A particle in a convex heptagon

The vertices are A(0, 0), B(3, 0), C(5, 2), D(5, 4), E(3, 5), F(2, 5) and G(0, 3). Bound the lowest eigenvalue λ of the continuum −∇² with hard walls.

Bounds are rounded outwards (lower ones down, upper ones up), and mean energies are rounded up. Gaps and errors come from the printed bounds.

Each side has a linear function d that vanishes on it, and a point's distance from it is d/|∇d|.

side | function | length | value at (5/2, 5/2) | length/distance
AB | d₁ = y | 3 | 5/2 | 6/5
BC | d₂ = y + 3 − x | 2√2 | 3 | 4/3
CD | d₃ = 5 − x | 2 | 5/2 | 4/5
DE | d₄ = 13 − x − 2y | √5 | 11/2 | 10/11
EF | d₅ = 5 − y | 1 | 5/2 | 2/5
FG | d₆ = x + 3 − y | 2√2 | 3 | 4/3
GA | d₇ = x | 3 | 5/2 | 6/5

The area is S = 20, the perimeter P = 16.893, and the last column adds up to Q = 7.1758. As d₂ + d₆ = 6, the inradius is R ≤ 6/(√2 + √2) ≤ 2.122. With j = 2.4048255… the first zero of J₀, the classical inequalities for convex regions give:

name | inequality | bound
Hersch | λ ≥ (π/2R)² | 0.5479
Makai | λ ≥ (πP/4S)² | 0.4400
Faber–Krahn | λ ≥ πj²/S | 0.9084
Pólya–Szegő | λ ≤ j²Q/2S | 1.038
Pólya | λ ≤ (πP/2S)² | 1.761

Next, |∇ψ|² = (3/8)(∂xψ − ∂yψ)² + (1/16)(∂xψ + 3∂yψ)² + (1/16)(3∂xψ + ∂yψ)². The longest chords in these directions are 3×(1, −1) (between G and B), (5/3)×(1, 3) (between F and (1/3, 0)) and (5/3)×(3, 1) (between D and (0, 7/3)). On a chord t×v, the squared derivative along v costs at least π²/t², so λ ≥ π²(1/24 + 9/400 + 9/400) ≥ 0.8553.

Barta's bound is the infimum of −∇²φ/φ for a positive φ. With φ = d₁^0.8 d₂^0.3 d₃^0.8 d₄^0.3 d₅^0.7 d₆^0.3 d₇^0.8 that ratio is

0.16/d₁² + 0.42/d₂² + 0.16/d₃² + 1.05/d₄² + 0.21/d₅² + 0.42/d₆² + 0.16/d₇² − 0.48/(d₁d₂) + 0.96/(d₁d₄) + 1.12/(d₁d₅) + 0.48/(d₁d₆) − 0.48/(d₂d₃) + 0.18/(d₂d₄) + 0.42/(d₂d₅) + 0.36/(d₂d₆) + 0.48/(d₂d₇) − 0.48/(d₃d₄) + 0.48/(d₃d₆) + 1.28/(d₃d₇) − 0.84/(d₄d₅) − 0.18/(d₄d₆) + 0.48/(d₄d₇) − 0.42/(d₅d₆) − 0.48/(d₆d₇).

Exact Bernstein coefficients on 10 triangles show it to be at least 0.667. At (2.6, 2.7), where d = (2.7, 3.1, 2.4, 5, 2.3, 2.9, 2.6), it is 0.6687. This bound is below Faber–Krahn's.

Crouzeix–Raviart elements prove λ₂ ≥ 2.10, so Temple's bound is mean − variance/(2.10 − mean). The trial states are d₁d₂d₃d₄d₅d₆d₇ times a polynomial. The mean energy and variance below belong to the polynomial that is best for Temple, and Rayleigh's upper bound has its own.

degree | terms | mean | variance | Temple | Rayleigh | gap/Rayleigh | time
0 | 1 | 1.127 | 0.546 | 0.565 | 1.127 | 50% | 9 ms
1 | 3 | 1.074 | 0.500 | 0.586 | 1.038 | 44% | 8 ms
2 | 6 | 1.0671 | 0.4044 | 0.6755 | 0.9899 | 32% | 8 ms
4 | 15 | 1.0738 | 0.3127 | 0.7690 | 0.9703 | 21% | 20 ms
6 | 28 | 1.06717 | 0.26541 | 0.8101 | 0.9644 | 16% | 30 ms
8 | 45 | 1.0660 | 0.2334 | 0.8402 | 0.9624 | 13% | 60 ms

Lehmann–Goerisch with 701 quintic finite-element functions gives 0.9609278 ≤ λ ≤ 0.9609304. Measured from the latter, Temple's error at degree 8 is about 82 times Rayleigh's. At E, with 153.4°, ψ grows as r^1.17, but these polynomials as r².